Heisenberg network of seven spins with a staggered mode

With Pauli matrices X, Y, Z, and no cut-off on the quanta, whose energy is the unit,
H = h + a†a + gV(a + a†), g = 0.3,
h = 0.5(X₁X₂ + Y₁Y₂ + Z₁Z₂ + X₂X₃ + Y₂Y₃ + Z₂Z₃ + X₂X₆ + Y₂Y₆ + Z₂Z₆ + X₂X₇ + Y₂Y₇ + Z₂Z₇ + X₃X₄ + Y₃Y₄ + Z₃Z₄ + X₃X₅ + Y₃Y₅ + Z₃Z₅ + X₃X₆ + Y₃Y₆ + Z₃Z₆ + X₄X₅ + Y₄Y₅ + Z₄Z₅),
V = Z₁ − Z₂ + Z₃ − Z₄ − Z₅ + Z₆ + Z₇.
Enclose the lowest energy E.

Bounds, which may include a small safety margin, are rounded outwards (lower ones down, upper ones up). Gaps come from the printed numbers.

h has the lowest level −5.000. With |A|² = A†A, dropping |a + gV|² leaves h − 0.09V² ≥ −7.375, where
V² = 7 − 2(Z₁Z₂ − Z₁Z₃ + Z₁Z₄ + Z₁Z₅ − Z₁Z₆ − Z₁Z₇ + Z₂Z₃ − Z₂Z₄ − Z₂Z₅ + Z₂Z₆ + Z₂Z₇ + Z₃Z₄ + Z₃Z₅ − Z₃Z₆ − Z₃Z₇ − Z₄Z₅ + Z₄Z₆ + Z₄Z₇ + Z₅Z₆ + Z₅Z₇ − Z₆Z₇).
The bound ignores the commutators
C = [h, V] = 2i(X₁Y₂ − Y₁X₂ − X₂Y₃ + Y₂X₃ − X₂Y₆ + Y₂X₆ − X₂Y₇ + Y₂X₇ + X₃Y₄ − Y₃X₄ + X₃Y₅ − Y₃X₅),
D = [V, C] = −8(X₁X₂ + Y₁Y₂ + X₂X₃ + Y₂Y₃ + X₂X₆ + Y₂Y₆ + X₂X₇ + Y₂Y₇ + X₃X₄ + Y₃Y₄ + X₃X₅ + Y₃Y₅),
C†C = 48 − 8(Z₁Z₂ − X₁X₃ − Y₁Y₃ − X₁X₆ − Y₁Y₆ − X₁X₇ − Y₁Y₇ + Z₂Z₃ − X₂X₄ − Y₂Y₄ − X₂X₅ − Y₂Y₅ + Z₂Z₆ + Z₂Z₇ + Z₃Z₄ + Z₃Z₅ − X₃X₆ − Y₃Y₆ − X₃X₇ − Y₃Y₇ − X₄X₅ − Y₄Y₅ − X₆X₇ − Y₆Y₇) + 8(X₁Y₂X₃Y₄ − X₁Y₂Y₃X₄ − Y₁X₂X₃Y₄ + Y₁X₂Y₃X₄ + X₁Y₂X₃Y₅ − X₁Y₂Y₃X₅ − Y₁X₂X₃Y₅ + Y₁X₂Y₃X₅ − X₂X₃Y₄Y₆ + X₂Y₃X₄Y₆ + Y₂X₃Y₄X₆ − Y₂Y₃X₄X₆ − X₂X₃Y₄Y₇ + X₂Y₃X₄Y₇ + Y₂X₃Y₄X₇ − Y₂Y₃X₄X₇ − X₂X₃Y₅Y₆ + X₂Y₃X₅Y₆ + Y₂X₃Y₅X₆ − Y₂Y₃X₅X₆ − X₂X₃Y₅Y₇ + X₂Y₃X₅Y₇ + Y₂X₃Y₅X₇ − Y₂Y₃X₅X₇).

Eigenstates have ⟨[H, Va]⟩ = ⟨(C − V)a − gV²⟩ = 0. Adding cg times this and its adjoint turns the square into |a + g(1 − c)V − gcC|², and leaves h − g²[(1 + c²)V² − c(1 − c)D + c²C†C]. Its lowest level, a lower bound on E for any c, is at least −7.311 at c = 0.03, −7.285 at 0.05, −7.274 at 0.1, −7.345 at 0.15 and −7.499 at 0.2 (near the best of eleven values tried, 50 ms in all). For c = 0.1 the operator is
h − 0.0909V² + 0.0081D − 0.0009C†C.

The adiabatic bound works with the coordinate q = (a + a†)/2 instead. The zero-point energy of an oscillator of frequency κ gives a†a ≥ (1 − κ²)q² − (1 − κ)/2, and what is left can be minimized at each q. The lowest level of h + 0.6qV is concave in q, so it lies above its chords, and its slope is at most 4.2 in size. At q = 0, ±0.4, …, ±2.8 it is at least −5.001, −5.461, −6.639, −8.1, −9.626, −11.192, −12.783, −14.392. With κ = 0.05 the worst piece is −3.362 − 3.915q + 0.9975q² − 0.475, at q ≈ 1.962, so E ≥ −7.679. A finer and wider grid gives −7.677 at κ = 0.05, and a coherent state at q = 2 gives E ≤ −7.191.

Ritz gives −5.286 with 1 quantum, −5.879 with 2, −6.656 with 4, −7.155 with 8 and −7.211412 with 16. From below, E ≥ x if every 128×128 pivot Fₙ = h + n − x − (n + 1)g²VFₙ₊₁⁻¹V is positive, where a completed square shows Fₙ ≥ n/2 for large n. With that and Ritz at 33 quanta, E is in [−7.2114250, −7.2114249] (0.3 s). Relative to the shift from h's level (≈ 2.21) the gaps are 7.4% (square), 2.8% (commutator) and 21% (adiabatic).

uncertified means | h | V² | D | C†C
lowest level at c = 0 | −3.53 | 42.73 | 28.92 | 89.50
at c = 0.1 | −3.39 | 44.13 | 25.69 | 91.98
Ritz state, with ⟨a†a⟩ ≈ 3.9 | −3.32 | 44.53 | 24.56 | 94.42

As g varies, with the lower bounds on the left:
g | square | commutator (c) | adiabatic (κ) | E | coherent state
0.075 | −5.036 | −5.026 (0.2) | −5.138 (0.85) | [−5.021, −5.020] | −5.016
0.15 | −5.145 | −5.105 (0.15) | −5.316 (0.6) | [−5.088, −5.087] | −5.069
0.225 | −5.776 | −5.678 (0.1) | −6.052 (0.15) | [−5.615, −5.614] | −5.582
0.3 | −7.375 | −7.274 (0.1) | −7.677 (0.05) | [−7.212, −7.211] | −7.191
0.45 | −12.481 | −12.397 (0.05) | −12.851 (0.05) | [−12.359, −12.358] | −12.350
0.6 | −19.992 | −19.931 (0.03) | −20.403 (0) | [−19.906, −19.905] | −19.896